A massless particle in an algebraic well in two dimensions: local-energy bounds for a nonlocal operator

In the continuum in two dimensions (ħ = c = 1), H = |p| + V(r), where |p| = √(−∇²) and V = −20/(1 + r²)^(3/2). Bound the lowest level E for m = 0, |m| = 1 and |m| = 3. Gaps are relative to the binding energy.

Bounds are rounded outwards (lower ones down, upper ones up). Gaps come from the printed numbers.

Dividing out r^|m| turns each sector into the radial problem in D = 2 + 2|m| dimensions. The kernel of |p| is negative off the diagonal, so Barta's inequality survives: E ≥ inf L, with L = V + (|p|ψ)/ψ, for any positive ψ. Take ψ = z^h Q(z), with z = a²/(a² + r²), h = (D + 1)/2 and a polynomial Q. Since z^h is the Poisson kernel, |p| acts on it by a derivative in a, and further derivatives give |p|z^(h+j) = z^h Tⱼ(z)/a, with T₀ = 2hz − 1 and Tⱼ₊₁ = Tⱼ + [Tⱼ/2 − (1 − z)(hTⱼ + zTⱼ′)]/(h + j). For each number of terms, a is chosen anew and linear programs choose Q, which is rounded to integers, and interval arithmetic proves each infimum. The tables show L at a few radii, the Ritz upper bound from the same functions, and the gap between the two bounds.

For m = 0, D = 2, and the recursion starts with T₀ = −1 + 3z, T₁ = −1/3 − 2z + 5z², T₂ = −1/5 − 3z/5 − 3z² + 7z³ and T₃ = −1/7 − 12z/35 − 6z²/7 − 4z³ + 9z⁴.
- a = 0.4 and Q = 1 give L = V + (−5 + 15z)/2 ≥ −15.38, tightest at r ≈ 0.23. This ψ has ⟨|p|⟩ = 5/2 and ⟨V⟩ ≈ −17.068.
- a = 0.5 and Q = 1 + 10z give L = V + (−26 − 102z + 300z²)/(3Q) ≥ −15.15, tightest at r ≈ 0.27.
- a = 0.6 and Q = 1 + 3z + 22z² give L = V + (−32 − 81z − 255z² + 770z³)/(3Q) ≥ −15.02, tightest at r ≈ 0.28.
- a = 0.6 and Q = 34 − 164z + 536z² − 176z³ give L = V + (−6446 + 17718z − 239100z² + 467880z³ − 166320z⁴)/(63Q) ≥ −14.9119, tightest at r ≈ 0, 0.24 and 0.63.
- a = 0.6 and Q = 72 + 410z − 248z² + 7288z³ − 6411z⁴ + 1709z⁵ give L ≥ −14.90528, tightest at r ≈ 0.15.
terms | L(0.04) | L(0.12) | L(0.25) | L(0.5) | L(1.2) | lower | upper | gap | lower bound's time
1 | −15.03 | −15.19 | −15.37 | −13.88 | −7.00 | −15.38 | −14.568 | 5.4% | 6 ms
2 | −14.81 | −14.93 | −15.14 | −14.42 | −9.89 | −15.15 | −14.898 | 1.7% | 0.1 s
3 | −14.85 | −14.91 | −15.02 | −14.64 | −12.27 | −15.02 | −14.903 | 0.79% | 0.1 s
4 | −14.9114 | −14.9110 | −14.9118 | −14.9025 | −11.97 | −14.9119 | −14.90458 | 0.049% | 0.2 s
6 | −14.90455 | −14.90521 | −14.90486 | −14.90389 | −14.758 | −14.90528 | −14.904757 | 0.0035% | 0.2 s
With up to eight terms Ritz reaches −14.904757, which leaves a gap of 0.0035% of the binding energy, itself about 14.9.

For |m| = 1, D = 4, and the recursion starts with T₀ = −1 + 5z, T₁ = −1/5 − 2z + 7z², T₂ = −3/35 − 3z/7 − 3z² + 9z³ and T₃ = −1/21 − 4z/21 − 2z²/3 − 4z³ + 11z⁴.
- a = 0.5 and Q = 1 give L = V + (−2 + 10z) ≥ −12.27, tightest at r ≈ 0.25. This ψ has ⟨|p|⟩ = 4 and ⟨V⟩ ≈ −15.283997.
- a = 0.4 and Q = 2 − z give L = V + (−9 + 60z − 35z²)/(2Q) ≥ −12.04, tightest at r ≈ 0.31.
- a = 0.5 and Q = 1 + 22z − 11z² give L = V + (−312 − 2400z + 13090z² − 6930z³)/(35Q) ≥ −11.87, tightest at r ≈ 0.31.
- a = 0.6 and Q = 7 − 46z + 281z² − 129z³ give L = V + (−551 + 1090z − 37765z² + 106575z³ − 49665z⁴)/(21Q) ≥ −11.706, tightest at r ≈ 0 and 0.40.
- a = 0.8 and Q = 110 − 882z + 3942z² − 6915z³ + 8268z⁴ − 1131z⁵ give L ≥ −11.688, tightest at r ≈ 0.26.
terms | L(0.06) | L(0.2) | L(0.4) | L(0.8) | L(2) | lower | upper | gap | lower bound's time
1 | −12.03 | −12.24 | −11.91 | −8.71 | −3.20 | −12.27 | −11.283 | 8.4% | 6 ms
2 | −11.97 | −11.94 | −11.92 | −9.08 | −3.51 | −12.04 | −11.584 | 3.9% | 0.1 s
3 | −11.79 | −11.81 | −11.80 | −10.01 | −6.97 | −11.87 | −11.684 | 1.6% | 0.1 s
4 | −11.699 | −11.679 | −11.705 | −11.613 | −8.03 | −11.706 | −11.6873 | 0.16% | 0.2 s
6 | −11.68642 | −11.68781 | −11.68761 | −11.68100 | −7.02 | −11.688 | −11.687378 | 0.0053% | 0.3 s
With up to eight terms Ritz reaches −11.687378, which leaves a gap of 0.0053% of the binding energy, itself about 11.7.

For |m| = 3, D = 8, and the recursion starts with T₀ = −1 + 9z, T₁ = −1/9 − 2z + 11z², T₂ = −1/33 − 3z/11 − 3z² + 13z³ and T₃ = −5/429 − 12z/143 − 6z²/13 − 4z³ + 15z⁴.
- a = 0.6 and Q = 1 give L = V + (−5 + 45z)/3 ≥ −7.3, tightest at r ≈ 0.37. This ψ has ⟨|p|⟩ = 20/3 and ⟨V⟩ ≈ −13.373.
- a = 0.5 and Q = 5 − 3z give L = V + (−28 + 306z − 198z²)/(3Q) ≥ −7.14, tightest at r ≈ 0.47.
- a = 0.8 and Q = 6 − 22z + 27z² give L = V + (−2165 + 44865z − 159885z² + 173745z³)/(396Q) ≥ −7.02, tightest at r ≈ 0 and 0.62.
- a = 0.8 and Q = 3 + 3z − 39z² + 203z³ give L = V + (−3230 + 10440z + 40260z² − 943085z³ + 2177175z⁴)/(572Q) ≥ −6.8961, tightest at r ≈ 0.43 and 0.82.
- a = 0.8 and Q = 6 + 59z + 184z² + 275z³ + 2768z⁴ − 1175z⁵ give L ≥ −6.89002, tightest at r ≈ 0, 0.45 and 0.80.
terms | L(0.1) | L(0.3) | L(0.6) | L(1.2) | L(3) | lower | upper | gap | lower bound's time
1 | −6.78 | −7.24 | −6.78 | −3.91 | −1.72 | −7.3 | −6.706 | 8.6% | 6 ms
2 | −6.60 | −6.84 | −6.94 | −4.30 | −1.98 | −7.14 | −6.843 | 4.3% | 0.1 s
3 | −7.01 | −6.97 | −7.01 | −3.04 | −0.55 | −7.02 | −6.884 | 2.0% | 0.1 s
4 | −6.8324 | −6.8846 | −6.8884 | −6.432 | −2.101 | −6.8961 | −6.88943 | 0.097% | 0.2 s
6 | −6.88934 | −6.88901 | −6.88943 | −6.8276 | −6.276 | −6.89002 | −6.889442 | 0.0084% | 0.2 s
With up to eight terms Ritz reaches −6.889442, which leaves a gap of 0.0084% of the binding energy, itself about 6.89.

The step from m = 0 to |m| = 1 is between 3.2167 and 3.2180.